Stretching zero-point energy of 2-iodopropane

Consider the 7 bonds to hydrogen of 2-iodopropane (SMILES CC(C)I), leaving out all other motion: 1 is C–H (1.098 Å, a = 1.96 Å⁻¹); 2 and 3 are C–H (1.099 Å, a = 1.93 Å⁻¹); 4 and 5 are C–H (1.101 Å, a = 1.93 Å⁻¹); 6 and 7 are C–H (1.105 Å, a = 1.94 Å⁻¹). With Δrᵢ a bond's extension and aᵢ its Morse parameter, let xᵢ = aᵢΔrᵢ ∈ ℝ, pᵢ = −i∂/∂xᵢ and yᵢ = 1 − exp(−xᵢ). Wilson's kinetic matrix and B3LYP/def2-SVP force constants, rounded and without couplings under 0.4%, give symmetric matrices g and f. In cm⁻¹, H = p·gp + y·fy, with

p·gp = 69.7p₁² + 67.5(p₂² + p₃² + p₄² + p₅²) + 68.2(p₆² + p₇²) − 3.3(p₂p₄ + p₃p₅) − 3.2(p₂p₆ + p₃p₇ + p₄p₆ + p₅p₇),
y·fy = 35000y₁² + 36300(y₂² + y₃²) + 35800(y₄² + y₅²) + 34400(y₆² + y₇²) + 320(y₂y₆ + y₃y₇) + 310(y₄y₆ + y₅y₇).

Bound its lowest eigenvalue E. All claims are about this model, not about experiment.

Bounds, including any figure marked "at least", are rounded outwards (lower ones down, upper ones up); within lower bounds, ε and d·η/2 are rounded up, and the bonds' energies down. The percentages below come from the printed numbers.

Uncoupled, each bond would be a Morse oscillator with energy √(gᵢᵢfᵢᵢ) − gᵢᵢ/4, in all 1544.465 + 2·1548.452 + 2·1537.635 + 2·1514.642 = 10745.923. Since |2gᵢⱼpᵢpⱼ| ≤ ε(gᵢᵢpᵢ² + gⱼⱼpⱼ²) for ε = |gᵢⱼ|/√(gᵢᵢgⱼⱼ), and likewise for f, paying for the cross terms leaves the shares (1, 0.951, 0.951, 0.951, 0.951, 0.952, 0.952) of the gᵢᵢ and (1, 0.995, 0.995, 0.995, 0.995, 0.99, 0.99) of the fᵢᵢ. So E ≥ 1544.46 + 2·1506.62 + 2·1496.1 + 2·1470.75 = 10491.4, and with one quantum in bond 6 the next level is at least 13335.52.

Completing a square with any vector field F(x) gives p·gp ≥ div F − F·g⁻¹F. Take F = N(y − η) for a matrix N with diagonal d, so that div F = Σdᵢ(1 − yᵢ), and put η = f⁻¹d/2. What remains is a quadratic form, and

E ≥ tr N − d·η/2 whenever f − Nᵀg⁻¹N ⪰ 0.

For N = diag(1561.8, 1530.9, 1530.9, 1520, 1520, 1501.5, 1501.5) that matrix has the pivots 4.03, 1540, 1540, 1050, 1050, 9.56, 9.56, and E ≥ 10666.6 − 114.17. The choice N = √(gf) makes the matrix vanish. Its trace is half the sum of the harmonic frequencies 3028.3, 3028.3, 3113.4, 3113.4, 3123.8, 3159.7, 3159.7, which before their rounding is at least 10863.246. It has d = (1561.89, 1565.06, 1565.06, 1554.24, 1554.24, 1531.38, 1531.38) and η = (0.0223, 0.0215, 0.0215, 0.0216, 0.0216, 0.0221, 0.0221), whose unrounded values give d·η/2 ≤ 118.386.

From above, take the product of exp(−bᵢ(1 − mᵢ)xᵢ + bᵢyᵢ), with b = (22.41, 23.19, 23.19, 23.03, 23.03, 22.46, 22.46) and means ⟨y⟩ = m = (0.0223, 0.0215, 0.0215, 0.0216, 0.0216, 0.0221, 0.0221). Its energy is 5314.11 (kinetic) + 5313.84 (variances) + 118.57 (m·fm). Ritz's method multiplies it by polynomials in y. Each distance below is to the best opposite bound, 10744.873954 or 10744.873956, relative to the anharmonic correction 118.386.

method | bound | distance | time
N diagonal | ≥ 10552.43 | 163% | 30 ms
N on bonds that meet (19 entries) | ≥ 10744.860 | 0.012% | 30 ms
N full (49 entries) | ≥ 10744.860 | 0.012% | 10 ms
degree 0 (1 function) | ≤ 10746.6 | 1.5% | 40 ms
degree 2 (36 functions) | ≤ 10744.899 | 0.021% | 50 ms
degree 4 (330 functions) | ≤ 10744.874000 | 3.9×10⁻⁵% | 60 ms
degree 6 (1716 functions) | ≤ 10744.873956 | 1.7×10⁻⁶% | 100 ms

Temple's inequality, with the variance 0.002644 at degree 6 and the next level's bound 13335.52, gives E ≥ 10744.873954. That beats the full N. So 10744.873954 ≤ E ≤ 10744.873956 for 2-iodopropane, and the uncoupled value is too high by at least 1.0.

Forcing some entries of N to zero, and maximizing its trace again, shows what the 5 kinds of pair with the largest |NᵢⱼNⱼᵢ| are worth; the loss is the fall in the lower bound. Couplings are relative to the geometric mean of the diagonal, and the correlation of the y's is the Ritz state's.

pairs | bonds | in g | in f | correlation | loss
(2,4) (3,5) | C–H, C–H | −0.024 | 0 | −0.012 | 75
(4,6) (5,7) | C–H, C–H | −0.024 | 0.004 | −0.014 | 58
(2,6) (3,7) | C–H, C–H | −0.024 | 0.005 | −0.014 | 58
(2,5) (3,4) | C–H, C–H | 0 | 0 | 0.000 | <0.3
(6,7) | C–H, C–H | 0 | 0 | −1×10⁻¹¹ | <0.3

For other masses, recalculate the full N, and the Ritz value at degree 6 with b and m adapted to the new g. A deuteron on bond 1 makes g₁₁ = 37.6 and 10338.167 ≤ E ≤ 10338.180. A deuteron on bond 2 makes g₂₂ = 36.37 and 10336.017 ≤ E ≤ 10336.032. A deuteron on bond 4 makes g₄₄ = 36.37 and 10338.897 ≤ E ≤ 10338.911. A deuteron on bond 6 makes g₆₆ = 36.75 and 10345.048 ≤ E ≤ 10345.062. In this model deuterium therefore prefers bond 2 (C–H), by at least 2.1 cm⁻¹.

Gaps and ratios use the printed bounds unless stated. Intermediate decimals and uncertified values are each rounded from full precision. The final lower bound is from Temple's inequality.